A ferromagnet with one antiferromagnetic bond on the complete bipartite graph of 3 + 4 sites

For spins ½, Dᵢⱼ = 1/4 − Sᵢ·Sⱼ projects a pair on its singlet. Up to which K is the polarized state, of energy 0, a ground state?
  (a) H = D₁₄ + 4D₁₅ + D₁₆ + D₁₇ + 4D₂₄ + D₂₅ + D₂₆ + D₂₇ + D₃₄ + D₃₅ + 4D₃₇ − K·D₃₆
  (b) H = D₁₄ + D₁₅ + D₁₆ + D₁₇ + D₂₄ + D₂₅ + D₂₆ + D₂₇ + D₃₄ + D₃₅ + D₃₆ − K·D₃₇
  (c) H = 4D₁₄ + 4D₁₅ + 4D₁₆ + D₁₇ + 4D₂₄ + D₂₅ + 4D₂₆ + 4D₂₇ + D₃₄ + 4D₃₅ + 4D₃₇ − K·D₃₆
  (d) H = 2D₁₄ + 2D₁₅ + 2D₁₆ + 2D₁₇ + 2D₂₄ + 2D₂₅ + 2D₂₆ + 2D₂₇ + D₃₄ + D₃₆ + 3D₃₇ − K·D₃₅

Bounds are rounded outwards (lower ones down, upper ones up).

(a) By the octopus inequality of Caputo, Liggett and Richthammer, a star of positive couplings obeys Σᵢ JᵢDₖᵢ ≥ Σ JᵢJⱼDᵢⱼ/ΣJ, summed over the pairs of its ends, just as a star of conductances equals a mesh. Remove sites 4, 5, 7, 1 and 2 in turn:
  D₁₄ + 4D₂₄ + D₃₄ ≥ (2/3)D₁₂ + (1/6)D₁₃ + (2/3)D₂₃
  4D₁₅ + D₂₅ + D₃₅ ≥ (2/3)D₁₂ + (2/3)D₁₃ + (1/6)D₂₃, making (4/3)D₁₂, (5/6)D₁₃ and (5/6)D₂₃
  D₁₇ + D₂₇ + 4D₃₇ ≥ (1/6)D₁₂ + (2/3)D₁₃ + (2/3)D₂₃, making (3/2)D₁₂, (3/2)D₁₃ and (3/2)D₂₃
  (3/2)D₁₂ + (3/2)D₁₃ + D₁₆ ≥ (9/16)D₂₃ + (3/8)D₂₆ + (3/8)D₃₆, making (33/16)D₂₃ and (11/8)D₂₆
  (33/16)D₂₃ + (11/8)D₂₆ ≥ (33/40)D₃₆, making (6/5)D₃₆
So H ≥ (6/5 − K)D₃₆, whatever the number of flipped spins.

One flipped spin with amplitudes cᵢ has 2⟨ψ|Dᵢⱼ|ψ⟩ = (cᵢ − cⱼ)². Take the network's voltages, in reverse order: c₃ = 15, c₆ = 0,
  c₂ = (2c₆ + 3c₃)/5 = 9
  c₁ = (2c₆ + 3c₂ + 3c₃)/8 = 9
  c₇ = (c₁ + c₂ + 4c₃)/6 = 13
  c₅ = (4c₁ + c₂ + c₃)/6 = 10
  c₄ = (c₁ + 4c₂ + c₃)/6 = 10
Then 2⟨ψ|H|ψ⟩ = 1² + 4·1² + 9² + 4² + 4·1² + 1² + 9² + 4² + 5² + 5² + 4·2² − 15²K = 270 − 225K. The threshold is exactly K = 6/5 = 1.2.

Subtracting the mean of c leaves this unchanged, and makes the squared norm 756 − 66²/7 = 936/7. At K = 2, then, the ground-state energy is at least 6/5 − 2 = −4/5 = −0.8 and at most (270 − 450)/(2·(936/7)) = −35/52 ≤ −0.6730. Numerically (uncertified) it is −0.689.

(b) Remove sites 4, 5, 6, 1 and 2 in turn:
  D₁₄ + D₂₄ + D₃₄ ≥ (1/3)D₁₂ + (1/3)D₁₃ + (1/3)D₂₃
  D₁₅ + D₂₅ + D₃₅ ≥ (1/3)D₁₂ + (1/3)D₁₃ + (1/3)D₂₃, making (2/3)D₁₂, (2/3)D₁₃ and (2/3)D₂₃
  D₁₆ + D₂₆ + D₃₆ ≥ (1/3)D₁₂ + (1/3)D₁₃ + (1/3)D₂₃, making D₁₂, D₁₃ and D₂₃
  D₁₂ + D₁₃ + D₁₇ ≥ (1/3)D₂₃ + (1/3)D₂₇ + (1/3)D₃₇, making (4/3)D₂₃ and (4/3)D₂₇
  (4/3)D₂₃ + (4/3)D₂₇ ≥ (2/3)D₃₇, making D₃₇
So H ≥ (1 − K)D₃₇.

The voltages are c₃ = 6, c₇ = 0,
  c₂ = (c₇ + c₃)/2 = 3
  c₁ = (c₇ + c₂ + c₃)/3 = 3
  c₆ = (c₁ + c₂ + c₃)/3 = 4
  c₅ = (c₁ + c₂ + c₃)/3 = 4
  c₄ = (c₁ + c₂ + c₃)/3 = 4
Then 2⟨ψ|H|ψ⟩ = 1² + 1² + 1² + 3² + 1² + 1² + 1² + 3² + 2² + 2² + 2² − 6²K = 36 − 36K. The threshold is exactly K = 1.

The squared norm becomes 102 − 24²/7 = 138/7. At K = 2, then, the ground-state energy is at least 1 − 2 = −1 and at most (36 − 72)/(2·(138/7)) = −21/23 ≤ −0.9130. Numerically it is −0.935.

(c) Remove sites 4, 5, 7, 1 and 2 in turn:
  4D₁₄ + 4D₂₄ + D₃₄ ≥ (16/9)D₁₂ + (4/9)D₁₃ + (4/9)D₂₃
  4D₁₅ + D₂₅ + 4D₃₅ ≥ (4/9)D₁₂ + (16/9)D₁₃ + (4/9)D₂₃, making (20/9)D₁₂, (20/9)D₁₃ and (8/9)D₂₃
  D₁₇ + 4D₂₇ + 4D₃₇ ≥ (4/9)D₁₂ + (4/9)D₁₃ + (16/9)D₂₃, making (8/3)D₁₂, (8/3)D₁₃ and (8/3)D₂₃
  (8/3)D₁₂ + (8/3)D₁₃ + 4D₁₆ ≥ (16/21)D₂₃ + (8/7)D₂₆ + (8/7)D₃₆, making (24/7)D₂₃ and (36/7)D₂₆
  (24/7)D₂₃ + (36/7)D₂₆ ≥ (72/35)D₃₆, making (16/5)D₃₆
So H ≥ (16/5 − K)D₃₆.

The voltages are c₃ = 15, c₆ = 0,
  c₂ = (3c₆ + 2c₃)/5 = 6
  c₁ = (3c₆ + 2c₂ + 2c₃)/7 = 6
  c₇ = (c₁ + 4c₂ + 4c₃)/9 = 10
  c₅ = (4c₁ + c₂ + 4c₃)/9 = 10
  c₄ = (4c₁ + 4c₂ + c₃)/9 = 7
Then 2⟨ψ|H|ψ⟩ = 4·1² + 4·4² + 4·6² + 4² + 4·1² + 4² + 4·6² + 4·4² + 8² + 4·5² + 4·5² − 15²K = 720 − 225K. The threshold is exactly K = 16/5 = 3.2.

The squared norm becomes 546 − 54²/7 = 906/7. At K = 4, then, the ground-state energy is at least 16/5 − 4 = −4/5 = −0.8 and at most (720 − 900)/(2·(906/7)) = −105/151 ≤ −0.6953. Numerically it is −0.705.

(d) Remove sites 4, 6, 7, 1 and 2 in turn:
  2D₁₄ + 2D₂₄ + D₃₄ ≥ (4/5)D₁₂ + (2/5)D₁₃ + (2/5)D₂₃
  2D₁₆ + 2D₂₆ + D₃₆ ≥ (4/5)D₁₂ + (2/5)D₁₃ + (2/5)D₂₃, making (8/5)D₁₂, (4/5)D₁₃ and (4/5)D₂₃
  2D₁₇ + 2D₂₇ + 3D₃₇ ≥ (4/7)D₁₂ + (6/7)D₁₃ + (6/7)D₂₃, making (76/35)D₁₂, (58/35)D₁₃ and (58/35)D₂₃
  (76/35)D₁₂ + (58/35)D₁₃ + 2D₁₅ ≥ (1102/1785)D₂₃ + (38/51)D₂₅ + (29/51)D₃₅, making (116/51)D₂₃ and (140/51)D₂₅
  (116/51)D₂₃ + (140/51)D₂₅ ≥ (1015/816)D₃₅, making (29/16)D₃₅
So H ≥ (29/16 − K)D₃₅.

The voltages are c₃ = 64, c₅ = 0,
  c₂ = (35c₅ + 29c₃)/64 = 29
  c₁ = (35c₅ + 38c₂ + 29c₃)/102 = 29
  c₇ = (2c₁ + 2c₂ + 3c₃)/7 = 44
  c₆ = (2c₁ + 2c₂ + c₃)/5 = 36
  c₄ = (2c₁ + 2c₂ + c₃)/5 = 36
Then 2⟨ψ|H|ψ⟩ = 2·7² + 2·29² + 2·7² + 2·15² + 2·7² + 2·29² + 2·7² + 2·15² + 28² + 28² + 3·20² − 64²K = 7424 − 4096K. The threshold is exactly K = 29/16 = 1.8125.

The squared norm becomes 10306 − 238²/7 = 2214. At K = 2, then, the ground-state energy is at least 29/16 − 2 = −3/16 = −0.1875 and at most (7424 − 8192)/(2·2214) = −64/369 ≤ −0.1734. Numerically it is −0.174.